One electron on the bare nuclei of C₃H₆OS (SMILES CSC(C)=O)

The 11 nuclei of C₃H₆OS are fixed by this idealized Z-matrix, in bohr and degrees:
C1
S2 C1 3.4
C3 S2 3.35 C1 99
C4 C3 2.85 S2 114 C1 180
O5 C3 2.3 S2 122 C1 0
H6 C1 2.05 S2 111 C3 −60
H7 C1 2.05 S2 111 C3 60
H8 C1 2.05 S2 109 C3 180
H9 C4 2.05 C3 110 S2 60
H10 C4 2.05 C3 109 S2 180
H11 C4 2.05 C3 110 S2 −60
One nonrelativistic electron in ℝ³ has H = −½Δ − Σ Zᵢ/rᵢ in atomic units. We enclose the deepest levels of this ion, C₃H₆OS⁴⁷⁺.

Bounds are rounded outwards (lower ones down, upper ones up). Percentages come from the printed numbers.

Near a nucleus Z, the other 10 attract by Φ + U₁ + U₂ + …, where the multipole Uₗ has the angular mean square (Mₗrˡ)²/(2l+1), so M₁ is the field. Its 1s level should be near e = −Z²/2 − Φ. Distances are shown rounded, but all sums use them unrounded.
S2: Φ = 6/3.4 + 6/3.35 + 6/5.21 + 8/4.97 + 2×1/4.56 + 1/4.51 + 2×1/5.60 + 1/6.99 ≈ 7.480, so e ≈ −135.480. The fields, 0.53 from C3, 0.52 from C1, 0.32 from O5, 0.22 from C4 and 6 more, combine to M₁ = 1.16; M₂ = 0.239 and M₃ = 0.081.

Cutting space into disjoint balls and their exterior, with Neumann conditions, lowers every level. For a nucleus alone in a ball of radius d, the slopes of hydrogen's regular s and p solutions at Zd give floors, in units of Z²: S (d = 0.9) has its first two levels above −0.501×256 and −0.127×256; O (d = 0.6) has no level under −0.509×64; C (d = 0.7) has no level under −0.522×36; H (d = 0.6) has no level under −2.557. In O5's ball the others attract by at most Σ Z/(distance − 0.6) ≈ 6/4.69 + 16/4.37 + 6/1.7 + 6/3.95 + 2×1/4.52 + 1/6.73 + 2×1/5.27 + 1/4.20, which rounds up to 11.2. The exterior's potential is harmonic, so it is lowest on some ball's surface. For each ball, here are that attraction, the floors under its first two levels, and the floor under the potential on its surface.
ball | others | first | second | surface
C1 | 12.5 | −31.3 | – | −21.1
S2 | 9.7 | −138.0 | −42.3 | −27.5
C3 | 16.7 | −35.5 | – | −25.3
C4 | 11.9 | −30.7 | – | −20.5
O5 | 11.2 | −43.8 | – | −24.6
H6 (the worst H) | 13.1 | −15.7 | – | −14.8
So at most one level lies under ρ = −43.8, set by O5's first level, and the ground energy is at least −138, against −1152 for the united atom. The balls tried give no ρ a full hartree above the 1s levels of C and O, so those aren't enclosed.

With that count, Temple's lower bound lies about σ²/(−43.8 − e) under the energy of a trial function with variance σ². A plain 1s has σ² ≈ M₁²/Z² + 9M₂²/2Z⁴ + 45M₃²/Z⁶. The factor 1 + Σ Uₗ(1/(lZ²) + r/((l+1)Z)), over l ≤ L, cancels those multipoles and gains about 9M₁²/4Z⁴ + 15M₂²/2Z⁶ + 525M₃²/8Z⁸.
S2: σ² ≈ 1.16²/256 + 0.239²/14564 + 0.081²/372827 ≈ 0.0053, and with every remainder bounded it is at most 0.0053, costing 0.0053/91.7 = 5.8×10⁻⁵. Polarizing gains 4.6×10⁻⁵ + 2.6×10⁻⁸ + 1.0×10⁻¹⁰, and leaves σ² ≤ 4.1×10⁻⁶, 3.4×10⁻⁸, 1.6×10⁻⁸ for L = 1, 2, 3.

Temple's and Ritz's bounds take 0.1 s of interval arithmetic. The table has the level's enclosure without polarization, its widths before rounding as L grows, and the best enclosure.
level | near | L=0 | widths at L=1, 2, 3 | best | width/Φ
1 | S2 | [−135.479915, −135.479857] | 4×10⁻⁸, 4×10⁻¹⁰, 2×10⁻¹⁰ | [−135.479903232, −135.479903230] | 3×10⁻⁸%

To more digits S2's e is in [−135.4798571, −135.4798570], so level 1 lies between 4.61×10⁻⁵ and 4.63×10⁻⁵ below it. The balls' −138 was 1.9% too low.